Three quarks of masses 2, 2 and 5 with linear forces alone

In the 3D continuum (ħ = 1), with no exchange symmetry imposed, H = p₁²/4 + p₂²/4 + p₃²/10 + Σ rᵢⱼ. Bound the lowest energy E at zero total momentum.

Final and intermediate bounds are rounded outwards (lower ones down, upper ones up), with their coefficients rounded in the safe direction. Gaps come from the printed numbers.

1. Sharing the kinetic energy. Each of these momenta is conjugate to its pair's separation, and is squared using p₁ + p₂ + p₃ = 0:
k₁₂ = p₁/2 − p₂/2, k₁₂² = p₁²/2 + p₂²/2 − p₃²/4
k₁₃ = 0.6p₁ − 0.4p₃, k₁₃² = 0.6p₁² − 0.24p₂² + 0.4p₃²
k₂₃ = 0.6p₂ − 0.4p₃, k₂₃² = −0.24p₁² + 0.6p₂² + 0.4p₃²
The kinetic energy is at least 82k₁₂²/245 + 45k₁₃²/196 + 45k₂₃²/196, term by term:
p₁²: (1/2)(82/245) + 0.6·(45/196) − 0.24·(45/196) = 1/4
p₂²: (1/2)(82/245) − 0.24·(45/196) + 0.6·(45/196) = 1/4
p₃²: −(1/4)(82/245) + 0.4·(45/196) + 0.4·(45/196) = 0.1

2. The pairs. H is at least the sum of three pair Hamiltonians, each its ak² plus its potential. If φu > 0 and Q = r(h − ε)(φu)/φ ≥ 0, then h ≥ ε, by Barta's inequality. The polynomial u is the series solution of Q = 0, cut off and rounded down.
As 82/245 ≥ 1/2.99, pair 12 is at least h/2.99, with h = −∇² + 2.99r.
ε = 4.72, φ = exp(−2.8r): Q = −ru″ − (2 − 5.6r)u′ + (5.6 − 12.56r + 2.99r²)u.
Then u = 1 + 2.8r + 3.13r² + 1.70r³ gives Q ≥ 0.02r + 0.006r² + 7.139r³ − 12.00r⁴ + 5.083r⁵ ≥ 0, as 12.00² ≤ 4·7.139·5.083.
As 45/196 ≥ 1/4.36, pairs 13 and 23 are each at least h/4.36, with h = −∇² + 4.36r.
ε = 6.07, φ = exp(−3.1r): Q = −ru″ − (2 − 6.2r)u′ + (6.2 − 15.68r + 4.36r²)u.
Then u = 1 + 3.1r + 3.793r² + 2.191r³ gives Q ≥ 0.002r + 0.0098r² + 8.3785r³ − 17.818r⁴ + 9.5527r⁵ ≥ 0, as 17.818² ≤ 4·8.3785·9.5527.
So E ≥ 4.72/2.99 + 6.07/4.36 + 6.07/4.36 ≥ 4.362.

3. A Gaussian. Take ψ = exp(−(2r₁₂² + 3r₁₃² + 3r₂₃²)/2), and read its coefficients as conductances, with Laplacian
L = [5, −2, −3; −2, 5, −3; −3, −3, 6].
With node 3 grounded, its inverse is [5, 2; 2, 5]/21.
The resistances Rᵢⱼ are 6 (12), 5 (13) and 5 (23), over 21. Each component of rᵢⱼ has the variance Rᵢⱼ/2, so ⟨r⟩ = 2√(R/π) and ⟨1/r⟩ = 2/√(πR), while ⟨pᵢ²⟩ = 3Lᵢᵢ/2. The kinetic energy is (3/4)(5/2 + 5/2 + 6/5) = 4.65, and Σ⟨r⟩ = 2(√6 + √5 + √5)/√(21π) ≤ 1.7044.

4. The upper bound. Stretching that state by t gives ⟨H⟩ ≤ 4.65/t² + 1.7044t. At t = 1.76, E ≤ 4.501.

Result: 4.362 ≤ E ≤ 4.501. The gap is 9.3% of the trial state's kinetic energy, 4.65/1.76² ≈ 1.50. Exact pair levels, which guided each ε, would give 4.485, and a basis of Gaussians gives 4.491 (both uncertified).

Second case. With no exchange symmetry imposed, H = p₁²/4 + p₂²/4 + p₃²/10 + Σ (rᵢⱼ − 1/(10rᵢⱼ)).

1. Sharing the kinetic energy. As in the last case.

2. The pairs.
As 82/245 ≥ 1/2.99, pair 12 is at least h/2.99, with h = −∇² − 0.299/r + 2.99r.
ε = 4.35, φ = exp(−2.8r): Q = −ru″ − (2 − 5.6r)u′ + (5.301 − 12.19r + 2.99r²)u.
Then u = 1 + 2.65r + 2.78r² + 1.37r³ gives Q ≥ 0.001 + 0.01765r + 0.1192r² + 4.313r³ − 8.389r⁴ + 4.096r⁵ ≥ 0, as 8.389² ≤ 4·4.313·4.096.
As 45/196 ≥ 1/4.36, pairs 13 and 23 are each at least h/4.36, with h = −∇² − 0.436/r + 4.36r.
ε = 5.45, φ = exp(−3.2r): Q = −ru″ − (2 − 6.4r)u′ + (5.964 − 15.69r + 4.36r²)u.
Then u = 1 + 2.98r + 3.52r² + 1.97r³ gives Q ≥ 0.004 + 0.03472r + 0.01308r² + 7.337r³ − 15.57r⁴ + 8.589r⁵ ≥ 0, as 15.57² ≤ 4·7.337·8.589.
So E ≥ 4.35/2.99 + 5.45/4.36 + 5.45/4.36 = 2365/598 ≥ 3.954.

3. A Gaussian. Take ψ = exp(−(2r₁₂² + 3r₁₃² + 3r₂₃²)/2), and read its coefficients as conductances, with Laplacian
L = [5, −2, −3; −2, 5, −3; −3, −3, 6].
With node 3 grounded, its inverse is [5, 2; 2, 5]/21.
The resistances Rᵢⱼ are 6 (12), 5 (13) and 5 (23), over 21. The kinetic energy is (3/4)(5/2 + 5/2 + 6/5) = 4.65, Σ⟨1/r⟩ = 2√(21/π)·(1/√6 + 1/√5 + 1/√5) ≥ 6.7359, and Σ⟨r⟩ = 2(√6 + √5 + √5)/√(21π) ≤ 1.7044.

4. The upper bound. Stretching that state by t gives ⟨H⟩ ≤ 4.65/t² + 1.7044t − 0.67359/t. At t = 1.7, E ≤ 4.111.

Result: 3.954 ≤ E ≤ 4.111. The gap is 9.8% of the trial state's kinetic energy, 4.65/1.7² ≈ 1.61. Exact pair levels would give 4.081, and a basis of Gaussians gives 4.091 (both uncertified).